13 repelling beads joined by 24 springs

Classical beads a to m move in three dimensions. Each of the springs ab, ah, ai, am, bc, bj, bm, cd, cl, cm, de, dj, dl, ef, ek, el, fg, fj, fk, gh, gi, gk, hi, hj has the energy r²/2, and each of the 78 pairs of beads adds 1/r², r being their distance. Springs can cross. Enclose the lowest energy E₀.

Bounds are rounded outwards (lower ones down, upper ones up), the best c down, and energies in other dimensions up. Gaps come from the printed bounds.

For any w > 0, 1/r² ≥ m(w) − wr²/2 with m = √(2w), and equality at w = 2/r⁴. Giving each pair a weight w leaves Σ m(w) plus a quadratic form in the positions, with the matrix Ω = L − L(w), where L is the springs' graph Laplacian and L(w) that of the weights. So Ω ⪰ 0 proves E₀ ≥ Σ m(w).

Equal weights. The degrees are 4, 4, 4, 4, 4, 4, 4, 4, 3, 4, 3, 3, 3, and det(λ − L) = λ(λ − 4)(λ² − 7λ + 11)(λ³ − 11λ² + 35λ − 26)²(λ³ − 15λ² + 71λ − 104). Its lowest nonzero root, 1.064568, must cover the eigenvalue 13w of L(w), so w = 0.08188 (rounded down) and E₀ ≥ 31.56.

Paths. There are 24, 30, 20, 4 pairs at graph distances D = 1, 2, 3, 4. Try w = c/D⁴. By Cauchy–Schwarz a pair's r² is at most D times the sum of r² along a shortest path, so it loads each spring there by c/D³, shared equally among such paths. The loads, divided by c, are
bj dj fj hj: 1 + 4/8 + 4/27 + (8/15)/64 = 1.6565
ai am cl cm ek el gi gk: 1 + (5/2)/8 + (5/2)/27 + (14/15)/64 = 1.4197
ab ah bc cd de ef fg gh: 1 + (5/2)/8 + (5/2)/27 + (7/10)/64 = 1.416
bm dl fk hi: 1 + 1/8 + 1/27 + (1/5)/64 = 1.1652
Loads up to 1 keep Ω ⪰ 0, so c ≈ 0.6037. The unrounded c gives m ≈ 1.0988, 0.2747, 0.1221, 0.0687 and E₀ ≥ 37.32. Testing Ω directly allows c = 0.7426, for 41.40.

Free weights. E is convex in the Gram matrix of the beads, so its minimum in 12 dimensions is easy to find, and its unrounded distances give the best w, here rounded down.
pairs | D | r | w | m
ab ah bc cd de ef fg gh | 1 | 1.339 | 0.621 | 1.11445
ai am cl cm ek el gi gk | 1 | 1.400 | 0.52 | 1.01980
bj dj fj hj | 1 | 1.415 | 0.499 | 0.99900
bm dl fk hi | 1 | 1.159 | 1.1 | 1.48324
ac ag ce eg | 2 | 2.278 | 0.0742 | 0.38523
aj cj ej gj | 2 | 1.983 | 0.129 | 0.50794
bd bh df fh | 2 | 1.883 | 0.159 | 0.56391
bf dh | 2 | 2.663 | 0.0397 | 0.28178
bi bl dk dm fi fl hk hm | 2 | 2.518 | 0.0497 | 0.31528
ij jk jl jm | 2 | 2.403 | 0.0599 | 0.34612
ik im kl lm | 2 | 2.653 | 0.0403 | 0.28390
ad af be bg cf ch dg eh | 3 | 2.804 | 0.0323 | 0.25417
ak al ci ck ei em gl gm | 3 | 3.242 | 0.0181 | 0.19026
bk di fm hl | 3 | 3.367 | 0.0155 | 0.17607
ae cg | 4 | 3.222 | 0.0185 | 0.19235
il km | 4 | 3.752 | 0.01 | 0.14142
Ω has the diagonal 1.321, 0.622, 1.321, 0.622, 1.321, 0.622, 1.321, 0.622, 0.558, 1.248, 0.558, 0.558, 0.558, and exact elimination finds only the positive pivots 1.32, 0.513, 1.07, 0.501, 1.04, 0.491, 1.01, 0.376, 0.125, 0.02, 0.003, 0.003. So E₀ ≥ 43.364. Weights of 14 digits (0.01 s) give 43.410562, and with the best of 150 descents in 3D,
43.410562 ≤ E₀ ≤ 43.410563.

Relative to the upper bound, the gap is 27% with equal weights, 14% with paths, 4.6% with the best c and under 0.0001% with free weights. The relaxed optimum spans 3 dimensions (numerically), with Σx² = 15.8, 15.8, 3.17 along its principal axes. The best energies found in 1D (90.8374) and in 2D (44.4906) obey the same bound.